Choosing moments to bound the energy of divinyl ketone in the Pariser–Parr–Pople model

The molecule is C₅H₆O, with the SMILES C=CC(=O)C=C. Its six heavy atoms, numbered in that order, have one π orbital each, and the five bonds are 1–2–3–4, 5–6 and 3–5. The Hamiltonian is H = −t Σ hᵢⱼ + Σ εᵢnᵢ + U Σ nᵢ↑nᵢ↓ + Σ Vᵢⱼ(nᵢ − 1)(nⱼ − 1), where hᵢⱼ = Σσ (c†ᵢσ cⱼσ + h.c.) hops along a bond. Here t = 2.4 eV and U = 8 eV. The site energy εᵢ is −4 eV on oxygen 4, and 0 elsewhere. The geometry is idealized as flat, with bonds of 1.4 Å and 120° angles; 1–2–3–5 and 2–3–5–6 are trans. The last sum has each pair of atoms once. At r Å apart, Vᵢⱼ is the screened form U/(2√(1 + 0.6117r²)) rounded to 0.01 eV, which at the shortest distances gives 2.70 eV at 1.40 Å, 1.87 eV at 2.42 Å and 1.66 eV at 2.80 Å.

E₀ is the lowest energy of this finite lattice model with six π electrons. Which of 10 families of constraints raise a lower bound on it most cheaply?

Bounds are rounded outwards (lower ones down, upper ones up), and in the table of candidates, shares between 1.5% and 2% are rounded down. Unless stated otherwise, gaps and percentages come from the printed numbers.

The Hückel levels are −5.741, −3.089, −2.400, 0.425, 2.400 and 4.405 eV, so six free electrons close a shell below a gap of 2.825 eV, at a total of −22.46 eV. With the interaction, the best determinant found, which breaks spin symmetry with |n↑ − n↓| up to 0.42, gives E₀ ≤ −13.5274 eV, and a Lanczos vector of spin 0 over 400 determinants gives E₀ ≤ −14.9288 eV. Their difference, 1.4014 eV, serves as the correlation energy.

A ground state makes the matrix ⟨A†B⟩ positive semidefinite for A, B in any list of operators, and has ⟨A†(Σnᵢ − 6)⟩ = 0, so the least ⟨H⟩ under these conditions is a lower bound. The first list has 1, cᵢσ, nᵢ, nᵢ↑nᵢ↓, cᵢ↑cᵢ↓, the spins Sᵢ and their adjoints. Averaging over spin rotations and the symmetry (1↔6, 2↔5) leaves 69 unknown moments, and the bound is −20.5576 eV. No state has the optimal moments found. They make atom 3 empty, single and double with probabilities p₀ = 0.000, p₁ = 1.000 and p₂ = 0.000, for which Cauchy–Schwarz limits √(⟨h₂₃⟩² + ⟨h₃₄⟩² + ⟨h₃₅⟩²) to √(8p₁)(√p₀ + √p₂) = 0.00, yet they have √(0.817² + 1.633² + 0.817²) = 2.00.

At atom 3 the equations of motion are
  [c₃↑, H] = −2.4c₂↑ − 2.4c₄↑ − 2.4c₅↑ + 8n₃↓c₃↑ + φc₃↑,
  [n₃↓c₃↑, H] = 8n₃↓c₃↑ + φn₃↓c₃↑ − 2.4(n₃↓c₂↑ − S⁻₃c₂↓ + c†₂↓c₃↑c₃↓) − 2.4(n₃↓c₄↑ − S⁻₃c₄↓ + c†₄↓c₃↑c₃↓) − 2.4(n₃↓c₅↑ − S⁻₃c₅↓ + c†₅↓c₃↑c₃↓),
where φ = 2.7(n₂ − 1) + 2.7(n₄ − 1) + 2.7(n₅ − 1) + 1.87(n₁ − 1) + … is the potential of the other atoms.
They suggest some of these 10 candidates, each taken together with adjoints, spin-rotated images and i ↔ j:
- Hubbard operators: nᵢ↓cᵢ↑ on the 6 atoms
- bond hops: c†ᵢσ cⱼσ′ on the 5 bonds
- bond pairs: cᵢσ cⱼσ′ on the 5 bonds
- spin-dressed electrons: Sᶻᵢcⱼ↑ + S⁻ᵢcⱼ↓ on the 5 bonds
- pair-dressed holes: c†ⱼ↓cᵢ↑cᵢ↓ on the 5 bonds
- spin-3/2 operators: S⁺ᵢcⱼ↓ on the 5 bonds
- assisted hops: Σσ (nᵢ,−σ − ½)c†ᵢσ cⱼσ on the 5 bonds
- distant hops: c†ᵢσ cₖσ′ on the 5 pairs i, k two bonds apart
- three-site operators: the spin-½ parts of c†cc, one factor per atom, on the 5 connected triples
- four-site density matrices: ρ ⪰ 0 on the 5 connected sets of four

Each round tries every candidate left. The table gives the share of the remaining gap that it closes, and in brackets the moments that it adds. Of those that close at least 2% and a third of the round's largest share, the best per added moment is kept. A row ends when its family is kept. We stop after six rounds. Figures for sets whose bounds aren't printed use unrounded values.

candidate | round 1 | round 2 | round 3 | round 4 | round 5 | round 6
Hubbard operators | 86% (25)
bond hops | 92% (57) | 58% (51)
bond pairs | 62% (28) | 1% (22) | 13% (16) | 30% (16) | 24% (7) | 1% (7)
spin-dressed electrons | 0% (49) | 27% (60) | 50% (52)
pair-dressed holes | 67% (44) | 6% (58) | 24% (52) | 46% (74) | 39% (65)
spin-3/2 operators | 0% (36) | 0% (30) | <0.1% (22) | 6% (11) | 7% (11) | 1% (11)
assisted hops | 59% (101) | 7% (89) | 37% (111) | 34% (103) | 29% (134) | 35% (124)
distant hops | 0% (55) | 1.6% (50) | 30% (68) | 36% (57)
three-site operators | 0% (176) | 8% (229) | 47% (193) | 65% (268) | 66% (230) | 61% (255)
four-site density matrices | 99.8% (2051) | 99% (2028) | 98% (1984) | 99% (1939) | 99% (1903) | 99% (1849)

round | added | moments | largest block | seconds for the kept set | E₀ ≥ | gap/correlation energy
1 | Hubbard operators | 94 | 8 | 0.02 | −15.7176 | 56%
2 | bond hops | 145 | 14 | 0.04 | −15.2621 | 24%
3 | spin-dressed electrons | 197 | 14 | 0.04 | −15.0951 | 12%
4 | distant hops | 254 | 19 | 0.07 | −15.0348 | 7.6%
5 | pair-dressed holes | 319 | 20 | 0.09 | −14.9935 | 4.6%
6 | assisted hops | 443 | 31 | 0.1 | −14.9709 | 3.0%

The spin-dressed electrons work together with the Hubbard operators: they raise the bound by under 0.001 eV in round 1, but by 0.213 eV in round 2. Once the Hubbard operators are in, the gain from four-site density matrices falls from 5.617 eV to 0.782 eV. Leaving one family out of the final set multiplies its gap by 1.52 (Hubbard operators), 6.5 (bond hops), 2.5 (spin-dressed electrons), 1.45 (distant hops), 1.78 (pair-dressed holes) and 1.54 (assisted hops).

Here are some uncertified moments of the optima found, beside the symmetry-averaged trial state's. Some spin correlations are left out.

moment | round 1 | round 2 | round 6 | trial state
⟨n₁⟩ | 0.928 | 0.925 | 0.933 | 0.931
⟨n₂⟩ | 0.965 | 0.977 | 0.984 | 0.986
⟨n₃⟩ | 0.840 | 0.825 | 0.794 | 0.787
⟨n₄⟩ | 1.375 | 1.371 | 1.372 | 1.379
⟨n₁↑n₁↓⟩ | 0.092 | 0.090 | 0.103 | 0.103
⟨n₂↑n₂↓⟩ | 0.135 | 0.133 | 0.148 | 0.151
⟨n₃↑n₃↓⟩ | 0.126 | 0.112 | 0.103 | 0.103
⟨n₄↑n₄↓⟩ | 0.396 | 0.396 | 0.403 | 0.411
⟨h₁₂⟩ | 1.582 | 1.564 | 1.617 | 1.628
⟨h₂₃⟩ | 0.860 | 0.835 | 0.769 | 0.751
⟨h₃₄⟩ | 1.400 | 1.428 | 1.462 | 1.476
⟨S₁·S₂⟩ | – | – | −0.462 | −0.467
⟨S₂·S₃⟩ | – | – | −0.092 | −0.082
⟨S₃·S₄⟩ | – | – | −0.306 | −0.310

The mean occupations per one-electron orbital, each rounded on its own, are:

level | round 1 | round 2 | round 6 | trial state
−5.741 | 1.940 | 1.938 | 1.927 | 1.930
−3.089 | 1.762 | 1.768 | 1.783 | 1.784
−2.400 | 1.854 | 1.846 | 1.874 | 1.878
0.425 | 0.339 | 0.297 | 0.250 | 0.241
2.400 | 0.078 | 0.102 | 0.111 | 0.108
4.405 | 0.027 | 0.049 | 0.056 | 0.059

With the multipliers checked in interval arithmetic, the families kept give −14.9709 ≤ E₀ ≤ −14.9288 eV.